Ground-state bootstrap of a soft mode with three components

On the whole of ℝ³, with ħ = 1, H = ½(p_x² + p_y² + p_z²) + V and
  V = 3(x² + y² + z²) − (x² + y² + z²)² − 3(x²y² + x²z² + y²z²) + 0.25(x² + y² + z²)³.
Bound the ground energy E₀ on both sides.

Bounds, including derived ones, are rounded outwards (lower ones down, upper ones up). Widths and growth factors come from the printed numbers, and keep two significant digits.

Expanded, V = 0.25x⁶ + 0.75x⁴y² + 0.75x⁴z² + 0.75x²y⁴ + 1.5x²y²z² + 0.75x²z⁴ + 0.25y⁶ + 0.75y⁴z² + 0.75y²z⁴ + 0.25z⁶ − x⁴ − 5x²y² − 5x²z² − y⁴ − 5y²z² − z⁴ + 3x² + 3y² + 3z². The ground state is invariant under z → −z, y → −y, x → −x, (y, z) → (z, y) and (x, y) → (y, x). The partial derivatives of V are
  V_x = 1.5x⁵ + 3x³y² + 3x³z² + 1.5xy⁴ + 3xy²z² + 1.5xz⁴ − 4x³ − 10xy² − 10xz² + 6x
  V_y = 1.5x⁴y + 3x²y³ + 3x²yz² + 1.5y⁵ + 3y³z² + 1.5yz⁴ − 10x²y − 4y³ − 10yz² + 6y
  V_z = 1.5x⁴z + 3x²y²z + 3x²z³ + 1.5y⁴z + 3y²z³ + 1.5z⁵ − 10x²z − 10y²z − 4z³ + 6z
Stationarity, ⟨[H, O]⟩ = 0, gives
  O = xp_x: ⟨p_x²⟩ = 1.5⟨x⁶⟩ + 3⟨x⁴y²⟩ + 3⟨x⁴z²⟩ + 1.5⟨x²y⁴⟩ + 3⟨x²y²z²⟩ + 1.5⟨x²z⁴⟩ − 4⟨x⁴⟩ − 10⟨x²y²⟩ − 10⟨x²z²⟩ + 6⟨x²⟩
So E₀ = ⟨ε⟩, with ε = x⁶ + 3x⁴y² + 3x⁴z² + 3x²y⁴ + 6x²y²z² + 3x²z⁴ + y⁶ + 3y⁴z² + 3y²z⁴ + z⁶ − 3x⁴ − 15x²y² − 15x²z² − 3y⁴ − 15y²z² − 3z⁴ + 6x² + 6y² + 6z².

Every state has ⟨O†O⟩ ≥ 0, and the ground state also has ⟨O†[H, O]⟩ ≥ 0, as O cannot lower its energy. For O = ∂_x + W, with a polynomial W, these are ⟨P⟩ ≥ 0 and ⟨N⟩ ≥ 0, where
  P = xV_x + W² − W_x, N = ½V_xx − 2WV_x + 0.5|∇W|², and likewise in the other variables.

From below:
  O = ∂_x − 0.7x + 0.6x³: P₁ = 1.86x⁶ + 3x⁴y² + 3x⁴z² + 1.5x²y⁴ + 3x²y²z² + 1.5x²z⁴ − 4.84x⁴ − 10x²y² − 10x²z² + 4.69x² + 0.7
  O = ∂_y − 0.7y + 0.6y³: P₂ = 1.5x⁴y² + 3x²y⁴ + 3x²y²z² + 1.86y⁶ + 3y⁴z² + 1.5y²z⁴ − 10x²y² − 4.84y⁴ − 10y²z² + 4.69y² + 0.7
  O = ∂_z − 0.7z + 0.6z³: P₃ = 1.5x⁴z² + 3x²y²z² + 3x²z⁴ + 1.5y⁴z² + 3y²z⁴ + 1.86z⁶ − 10x²z² − 10y²z² − 4.84z⁴ + 4.69z² + 0.7
  ε − 0.5P₁ − 0.5P₂ − 0.5P₃ = 0.07x⁶ + 0.75x⁴y² + 0.75x⁴z² + 0.75x²y⁴ + 1.5x²y²z² + 0.75x²z⁴ + 0.07y⁶ + 0.75y⁴z² + 0.75y²z⁴ + 0.07z⁶ − 0.58x⁴ − 5x²y² − 5x²z² − 0.58y⁴ − 5y²z² − 0.58z⁴ + 3.655x² + 3.655y² + 3.655z² − 1.05
This equals −1.6 + Σ vᵀGv, where the positive pivots of G's Gaussian elimination show that it is a sum of squares:
  v = (z², 1), G = [0.2388, −0.327; −0.327, 0.55], pivots ≈ 0.24, 0.10
  v = (xz², xy², x³, x), G = [0.521, 0.2387, 0.06765, −1.131; 0.2387, 0.60176, 0.0741, −1.25; 0.06765, 0.0741, 0.07, −0.29; −1.131, −1.25, −0.29, 3.655], pivots ≈ 0.52, 0.49, 0.057, 0.0033
  v = (yz², y³, x²y, y), G = [0.521, 0.06765, 0.2388, −1.131; 0.06765, 0.07, 0.07412, −0.29; 0.2388, 0.07412, 0.6018, −1.25; −1.131, −0.29, −1.25, 3.655], pivots ≈ 0.52, 0.061, 0.46, 0.0038
  v = (z³, y²z, x²z, z), G = [0.07, 0.1145, 0.1145, −0.4094; 0.1145, 0.6147, 0.2725, −1.369; 0.1145, 0.2725, 0.6147, −1.369; −0.4094, −1.369, −1.369, 4.309], pivots ≈ 0.070, 0.43, 0.41, 0.0065
Hence E₀ ≥ −1.6.

From above:
  O = ∂_x + 2.8x: N₄ = −8.4x⁶ − 16.8x⁴y² − 16.8x⁴z² − 8.4x²y⁴ − 16.8x²y²z² − 8.4x²z⁴ + 26.15x⁴ + 60.5x²y² + 60.5x²z² + 0.75y⁴ + 1.5y²z² + 0.75z⁴ − 39.6x² − 5y² − 5z² + 6.92
  O = ∂_y + 2.8y: N₅ = −8.4x⁴y² − 16.8x²y⁴ − 16.8x²y²z² − 8.4y⁶ − 16.8y⁴z² − 8.4y²z⁴ + 0.75x⁴ + 60.5x²y² + 1.5x²z² + 26.15y⁴ + 60.5y²z² + 0.75z⁴ − 5x² − 39.6y² − 5z² + 6.92
  O = ∂_z + 2.8z: N₆ = −8.4x⁴z² − 16.8x²y²z² − 16.8x²z⁴ − 8.4y⁴z² − 16.8y²z⁴ − 8.4z⁶ + 0.75x⁴ + 1.5x²y² + 60.5x²z² + 0.75y⁴ + 60.5y²z² + 26.15z⁴ − 5x² − 5y² − 39.6z² + 6.92
  −ε − 0.134N₄ − 0.134N₅ − 0.134N₆ = 0.1256x⁶ + 0.3768x⁴y² + 0.3768x⁴z² + 0.3768x²y⁴ + 0.7536x²y²z² + 0.3768x²z⁴ + 0.1256y⁶ + 0.3768y⁴z² + 0.3768y²z⁴ + 0.1256z⁶ − 0.7051x⁴ − 1.415x²y² − 1.415x²z² − 0.7051y⁴ − 1.415y²z² − 0.7051z⁴ + 0.6464x² + 0.6464y² + 0.6464z² − 2.78184
This equals −3.9 + Σ vᵀGv:
  v = (z², y², x², 1), G = [0.1049, 0.1025, 0.1025, −0.3368; 0.1025, 0.1049, 0.1025, −0.3368; 0.1025, 0.1025, 0.1049, −0.3368; −0.3368, −0.3368, −0.3368, 1.11816], pivots ≈ 0.10, 0.0047, 0.0036, 0.020
  v = (xz², xy², x³, x), G = [0.1288, 0.1248, 0.1234, −0.405; 0.1248, 0.1288, 0.1234, −0.405; 0.1234, 0.1234, 0.1256, −0.405; −0.405, −0.405, −0.405, 1.32], pivots ≈ 0.13, 0.0079, 0.0055, 0.0050
  v = (yz², y³, x²y, y), G = [0.1288, 0.1234, 0.126, −0.405; 0.1234, 0.1256, 0.124, −0.405; 0.126, 0.124, 0.13, −0.405; −0.405, −0.405, −0.405, 1.32], pivots ≈ 0.13, 0.0074, 0.0053, 0.0071
  v = (z³, y²z, x²z, z), G = [0.1256, 0.124, 0.124, −0.405; 0.124, 0.13, 0.126, −0.405; 0.124, 0.126, 0.13, −0.405; −0.405, −0.405, −0.405, 1.32], pivots ≈ 0.13, 0.0076, 0.0059, 0.0093
Hence E₀ ≤ 3.9.

Give weight 1 to x, y and z and weight 3 to each momentum. Both conditions, for all O up to a total weight, and stationarity, for products of two such O, form a semidefinite program in the moments. Its least and greatest ⟨H⟩ bound E₀, and its duals are checked exactly. The width between the bounds is relative to the zero-point energy, E₀ − min V ≈ 5.92.

constraints | free moments | lower | upper | width | seconds
⟨V⟩ with position moments only | 6 | −4.2253 | none | — | 0.03
weight 3, without ⟨O†[H, O]⟩ ≥ 0 | 6 | −1.04 | none | — | 0.07
weight 3 (23 operators) | 8 | −1.04 | 3.52 | 0.77 | 0.09
weight 4 (47 operators) | 16 | −0.18 | 2.95 | 0.53 | 0.2
weight 5 (86 operators) | 26 | 1.37 | 2.47 | 0.19 | 0.4
weight 6 (150 operators) | 40 | 1.613 | 2.31 | 0.12 | 0.8
weight 7 (249 operators) | 61 | 1.6934 | 2.06 | 0.062 | 2
weight 8 (393 operators) | 88 | 1.69774 | 1.91 | 0.036 | 9
weight 9 (602 operators) | 123 | 1.69857 | 1.7028 | 7.1×10⁻⁴ | 45

Trial states give E₀ ≤ 1.85 (Hartree product) and E₀ ≤ 1.69868 (34 oscillator states a variable). The bootstrap's upper bound passes the first at weight 9.

With constraints left out at weight 7, each bound's distance from the opposite end of the best interval, [1.69857, 1.69868], grows by the factor in brackets:

restriction | lower | upper
momenta appear in no product | 1.10 (×110) | 3.19 (×4.1)
no product of two momenta | 1.673 (×4.9) | 2.21 (×1.4)
no O above weight 3 mixes three variables | 1.675 (×4.5) | 2.17 (×1.3)
⟨O†O⟩ only without momenta | 1.36 (×64) | 2.20 (×1.4)
⟨O†O⟩ only to weight 6 | 1.636 (×12) | 2.13 (×1.2)

The same constraints bound other means. The further columns are uncertified.

mean of | certified at weight 7 | a loose optimum at weight 3, without ⟨O†[H, O]⟩ ≥ 0 | Hartree product state
x² | [0.82, 1.06] | 1.167 | 0.89
x²y² | [0.75, 1.12] | 1.61 | 0.80
x⁴ | [1.25, 1.72] | 1.743 | 1.36
p_x² | [0.87, 1.51] | 0.89 | 0.92

The loose optimum has ⟨x⁴⟩/⟨x²⟩² = 1.28, while the true ratio is in [1.1, 2.6]. The covariance of x² and y² is in [−0.38, 0.45], which leaves its sign open. The variance of x is at least 0.82, so the dipole sum rule makes its polarizability at least 4 × 0.82² ≥ 2.689.